A quantum dot of 22 unit cubes in three layers

Layer 1:
· · · · ·
· · A B ·
C D E F G
H I J · ·
· K · · ·

Layer 2:
· · · L ·
· · M N ·
O P Q R ·
S T · · ·
· U · · ·

Layer 3:
· · · · ·
· · · · ·
· · V · ·
· · · · ·
· · · · ·

Layers are stacked along z, with x to the right and y up the page. Bound the lowest eigenvalue λ of the continuum −∇² in the union of A to V, with ψ = 0 on its surface. Is the seven-point finite-difference eigenvalue a bound here?

Bounds are rounded outwards (lower ones down, upper ones up). Gaps come from the printed bounds.

Enlarging the dot lowers λ, so the enclosing 5×5×3 box gives λ ≥ π²(1/25 + 1/25 + 1/9) ≥ 1.886. The ball of the same volume 22, with a radius just under 1.7383, lies lower too (Faber–Krahn), so λ ≥ π²/1.7383² ≥ 3.266. Along a wall-to-wall chord of length ℓ, the kinetic energy is at least π²/ℓ² per unit probability. Summed over the axis-parallel chords through a point, 1/ℓ² is 1/25 + 1/9 + 1/9 = 59/225 in E; 1/25 + 1/9 + 1/4 = 361/900 in D; 1/16 + 1/9 + 1/4 = 61/144 in P, Q and R; 1/9 + 1/9 + 1/4 = 17/36 in I; 1/25 + 1/4 + 1/4 = 27/50 in C and F; 1/16 + 1/4 + 1/4 = 9/16 in O; and no less in A, B, G, H, J, K, L, M, N, S, T, U and V. So λ ≥ 59π²/225 ≥ 2.588.

A plane section, which costs at least its own lowest level (certified separately), can replace two of the chords. Each cube then pays for its section and for the chord normal to it.

normal | sections and their lower bounds | a cheapest cube | λ ≥
x | DIKPTU 3.56; AEJMQV 4.47; BFLNR 4.69; CHOS 4.93; G 19.73 | D: 3.56 + π²/25 | 3.95
y | CDEFGOPQRV 2.85; HIJST 4.69; ABMN 4.93; KU 12.33; L 19.73 | D: 2.85 + π²/9 | 3.94
z | ABCDEFGHIJK 2.95; LMNOPQRSTU 4.28; V 19.73 | E: 2.95 + π²/9 | 4.04

The inscribed 2×2×2 box ABEFMNQR gives λ ≤ 3π²/4 ≤ 7.403. A better trial state mixes the normalized ground states of four boxes, each extended by zero: u₁ on ABEFMNQR (2×2×2, level 7.403), u₂ on CDHIOPST (2×2×2, level 7.403), u₃ on CDEFOPQR (4×1×2, level 12.96) and u₄ on CDEHIJ (3×2×1, level 13.44). Where they overlap, (∫uᵢuⱼ, ∫∇uᵢ·∇uⱼ) is (0.360, 2.00) for u₁u₃ and u₂u₃; (0.0356, −0.124) for u₁u₄; (0.486, 2.94) for u₂u₄; (0.321, 1.79) for u₃u₄. These are rounded to the safe side, and ψ = 9u₁ + 10u₂ + 2u₃ + 2u₄ has ∫ψ² ≥ 239.6496 and ∫|∇ψ|² ≤ 1724.999, so λ ≤ 7.199.

Hersch's method gives each shared face its own number p, and adds p∫ψ² over that face to the energy on one side and −p∫ψ² on the other, which changes nothing in total. Each cube then separates into intervals with these Robin coefficients at their ends (∞ at walls), and λ is at least the lowest cube's level. The table gives each interval's two coefficients and its ground state, with rounded constants and coordinates measured within the cube, and adds up the exact levels, each rounded down.

cube | x ends: ground state | y | z | level ≥
A | (∞, 0.3): sin(1.74x) | (−0.8, ∞): sin(0.759(1−y)) | (∞, −0.1): sin(1.50z) | 3.03 + 0.57 + 2.26 = 5.86
B | (−0.3, ∞): sin(1.35(1−x)) | (−0.2, ∞): sin(1.43(1−y)) | (∞, −0.2): sin(1.43z) | 1.82 + 2.05 + 2.05 = 5.92
C | (∞, −0.5): sin(1.17x) | (−0.2, ∞): sin(1.43(1−y)) | (∞, 0): sin(πz/2) | 1.35 + 2.05 + 2.46 = 5.86
D | (0.5, −0.2): cos(0.426x − 0.86) | (0.3, ∞): sin(1.74(1−y)) | (∞, 0.1): sin(1.63z) | 0.18 + 3.03 + 2.66 = 5.87
E | (0.2, 0.7): cos(0.889x − 0.22) | (1.7, 0.8): cos(1.40y − 0.88) | (∞, 0.3): sin(1.74z) | 0.78 + 1.96 + 3.03 = 5.77
F | (−0.7, 3.7): sin(0.451(1−x) + 0.12) | (∞, 0.2): sin(1.69y) | (∞, 0.2): sin(1.69z) | 0.20 + 2.85 + 2.85 = 5.90
G | (−3.7, ∞): sinh(3.70(1−x)) | (∞, ∞): sin(πy) | (∞, ∞): sin(πz) | −13.66 + 9.86 + 9.86 = 6.06
H | (∞, −0.7): sin(0.921x) | (∞, 0.2): sin(1.69y) | (∞, −0.1): sin(1.50z) | 0.84 + 2.85 + 2.26 = 5.95
I | (0.7, 1.5): cos(1.33x − 0.48) | (2.7, −0.3): sin(0.927y + 0.33) | (∞, 0.4): sin(1.79z) | 1.76 + 0.85 + 3.20 = 5.81
J | (−1.5, ∞): sinh(1.29(1−x)) | (∞, −1.7): sinh(1.55y) | (∞, ∞): sin(πz) | −1.66 − 2.42 + 9.86 = 5.78
K | (∞, ∞): sin(πx) | (∞, −2.7): sinh(2.67y) | (∞, 0.4): sin(1.79z) | 9.86 − 7.16 + 3.20 = 5.90
L | (∞, ∞): sin(πx) | (−3.7, ∞): sinh(3.70(1−y)) | (∞, ∞): sin(πz) | 9.86 − 13.66 + 9.86 = 6.06
M | (∞, 0.4): sin(1.79x) | (−1, ∞): (1−y) | (0.1, ∞): sin(1.63(1−z)) | 3.20 + 2.66 = 5.86
N | (−0.4, ∞): sin(1.26(1−x)) | (−0.1, 3.7): sin(1.18(1−y) + 0.31) | (0.2, ∞): sin(1.69(1−z)) | 1.59 + 1.38 + 2.85 = 5.82
O | (∞, −0.4): sin(1.26x) | (−0.3, ∞): sin(1.35(1−y)) | (0, ∞): cos(πz/2) | 1.59 + 1.82 + 2.46 = 5.87
P | (0.4, −0.2): cos(0.335x − 0.87) | (0.6, ∞): sin(1.88(1−y)) | (−0.1, ∞): sin(1.50(1−z)) | 0.11 + 3.53 + 2.26 = 5.90
Q | (0.2, 0.6): cos(0.848x − 0.23) | (∞, 1): sin(2.03y) | (−0.3, 3.7): sin(1.02(1−z) + 0.27) | 0.71 + 4.11 + 1.03 = 5.85
R | (−0.6, ∞): sin(1.05(1−x)) | (∞, 0.1): sin(1.63y) | (−0.2, ∞): sin(1.43(1−z)) | 1.10 + 2.66 + 2.05 = 5.81
S | (∞, −0.9): sin(0.542x) | (∞, 0.3): sin(1.74y) | (0.1, ∞): sin(1.63(1−z)) | 0.29 + 3.03 + 2.66 = 5.98
T | (0.9, ∞): sin(1.99(1−x)) | (2.4, −0.6): sin(0.473y + 0.19) | (−0.4, ∞): sin(1.26(1−z)) | 3.97 + 0.22 + 1.59 = 5.78
U | (∞, ∞): sin(πx) | (∞, −2.4): sinh(2.36y) | (−0.4, ∞): sin(1.26(1−z)) | 9.86 − 5.56 + 1.59 = 5.89
V | (∞, ∞): sin(πx) | (∞, ∞): sin(πy) | (−3.7, ∞): sinh(3.70(1−z)) | 9.86 + 9.86 − 13.66 = 6.06

Hence λ ≥ 5.77, set by E, which beats the planes' 4.04. Subdividing tightens this. Each row below uses the optimal p on its grid for the lower bound, and Rayleigh–Ritz with piecewise triquadratic functions for the upper one. Graded parts grow as 1:3:5 from both ends.

parts per side | numbers p | functions | lower | upper | gap/upper | time
1 | 34 | 73 | 5.86 | 6.64 | 12% | 10 ms
2 equal | 400 | 947 | 6.15 | 6.54 | 6.0% | 70 ms
4 equal | 3712 | 9319 | 6.32 | 6.51 | 2.9% | 1.0 s
4 graded | 3712 | 9319 | 6.36 | 6.50 | 2.2% | 1.0 s
6 graded | 13104 | 33563 | 6.421 | 6.485 | 0.99% | 11 s

On a box, the seven-point Laplacian always underestimates λ. On this region it gives, in floating point:

spacing | inner points | eigenvalue | verdict
1/2 | 73 | 6.582 | too high
1/3 | 344 | 6.611 | too high
1/4 | 947 | 6.595 | too high
1/6 | 3677 | 6.563 | too high
1/8 | 9319 | 6.543 | too high

So it is not a lower bound here.